Heisenberg network of seven spins with a mode that reaches one spin

With Pauli matrices X, Y, Z, and no cut-off on the quanta, whose energy is the unit,
H = h + a†a + gV(a + a†), g = 2,
h = X₁X₂ + Y₁Y₂ + Z₁Z₂ + X₂X₃ + Y₂Y₃ + Z₂Z₃ + X₂X₇ + Y₂Y₇ + Z₂Z₇ + X₃X₄ + Y₃Y₄ + Z₃Z₄ + X₃X₆ + Y₃Y₆ + Z₃Z₆ + X₃X₇ + Y₃Y₇ + Z₃Z₇ + X₄X₅ + Y₄Y₅ + Z₄Z₅ + X₅X₆ + Y₅Y₆ + Z₅Z₆,
V = Z₂.
Enclose the lowest energy E.

Bounds are rounded outwards (lower ones down, upper ones up). Gaps come from the printed numbers.

h has the lowest level −12.383. With |A|² = A†A, dropping |a + gV|² leaves h − 4V² ≥ −16.383, where
V² = 1.
The bound ignores the commutators
C = [h, V] = −2i(X₁Y₂ − Y₁X₂ − X₂Y₃ + Y₂X₃ − X₂Y₇ + Y₂X₇),
D = [V, C] = −4(X₁X₂ + Y₁Y₂ + X₂X₃ + Y₂Y₃ + X₂X₇ + Y₂Y₇),
C†C = 24 − 8(Z₁Z₂ − X₁X₃ − Y₁Y₃ − X₁X₇ − Y₁Y₇ + Z₂Z₃ + Z₂Z₇ − X₃X₇ − Y₃Y₇).

Eigenstates have ⟨[H, Va]⟩ = ⟨(C − V)a − gV²⟩ = 0. Adding cg times this and its adjoint turns the square into |a + g(1 − c)V − gcC|², and leaves h − g²[(1 + c²)V² − c(1 − c)D + c²C†C]. Its lowest level, a lower bound on E for any c, is at least −15.647 at c = 0.02, −15.357 at 0.03, −14.969 at 0.05, −16.474 at 0.1 and −20.478 at 0.15 (near the best of eleven values tried, 70 ms in all). For c = 0.05 the operator is
h − 4.01V² + 0.19D − 0.01C†C = −4.25 + 0.24(X₁X₂ + Y₁Y₂ + X₂X₃ + Y₂Y₃ + X₂X₇ + Y₂Y₇) + 1.08(Z₁Z₂ + Z₂Z₃ + Z₂Z₇) − 0.08(X₁X₃ + Y₁Y₃ + X₁X₇ + Y₁Y₇) + X₃X₄ + Y₃Y₄ + Z₃Z₄ + X₃X₆ + Y₃Y₆ + Z₃Z₆ + Z₃Z₇ + X₄X₅ + Y₄Y₅ + Z₄Z₅ + X₅X₆ + Y₅Y₆ + Z₅Z₆ + 0.92(X₃X₇ + Y₃Y₇).

The adiabatic bound works with the coordinate q = (a + a†)/2 instead. The zero-point energy of an oscillator of frequency κ gives a†a ≥ (1 − κ²)q² − (1 − κ)/2, and what is left can be minimized at each q. The lowest level of h + 4qV is concave in q, so it lies above its chords, and its slope is at most 4 in size. At q = 0, ±0.4, …, ±2.4 it is at least −12.383, −13.181, −14.414, −15.816, −17.295, −18.813, −20.355. With κ = 0.05 the worst piece is −11.223 − 3.795q + 0.9975q² − 0.475, at q ≈ 1.902, so E ≥ −15.308. A finer and wider grid gives −15.306 at κ = 0.05, and a coherent state at q = 1.9 gives E ≤ −14.820.

Ritz gives −13.134 with 1 quantum, −13.678 with 2, −14.370 with 4, −14.802 with 8 and −14.8431905 with 16. From below, E ≥ x if every 128×128 pivot Fₙ = h + n − x − (n + 1)g²VFₙ₊₁⁻¹V is positive, where a completed square shows Fₙ ≥ n/2 for large n. With that and Ritz at 37 quanta, E is in [−14.8431955, −14.8431954] (0.9 s). Relative to the shift from h's level (≈ 2.46) the gaps are 63% (square), 5.1% (commutator) and 19% (adiabatic).

uncertified means | h | D | C†C
lowest level at c = 0 | −12.38 | 10.47 | 35.00
at c = 0.05 | −11.91 | 6.73 | 32.98
Ritz state, with ⟨a†a⟩ ≈ 3.6 | −11.22 | 3.62 | 33.70

As g varies, with the lower bounds on the left:
g | square | commutator (c) | adiabatic (κ) | E | coherent state
0.5 | −12.633 | −12.489 (0.1) | −12.573 (0.75) | [−12.442, −12.441] | −12.403
1 | −13.383 | −12.827 (0.1) | −12.944 (0.4) | [−12.676, −12.675] | −12.563
1.5 | −14.633 | −13.577 (0.1) | −13.790 (0.15) | [−13.384, −13.383] | −13.323
2 | −16.383 | −14.969 (0.05) | −15.306 (0.05) | [−14.844, −14.843] | −14.820
3 | −21.383 | −19.682 (0.03) | −20.101 (0.05) | [−19.609, −19.608] | −19.602
4 | −28.383 | −26.872 (0.02) | −27.019 (0) | [−26.521, −26.520] | −26.518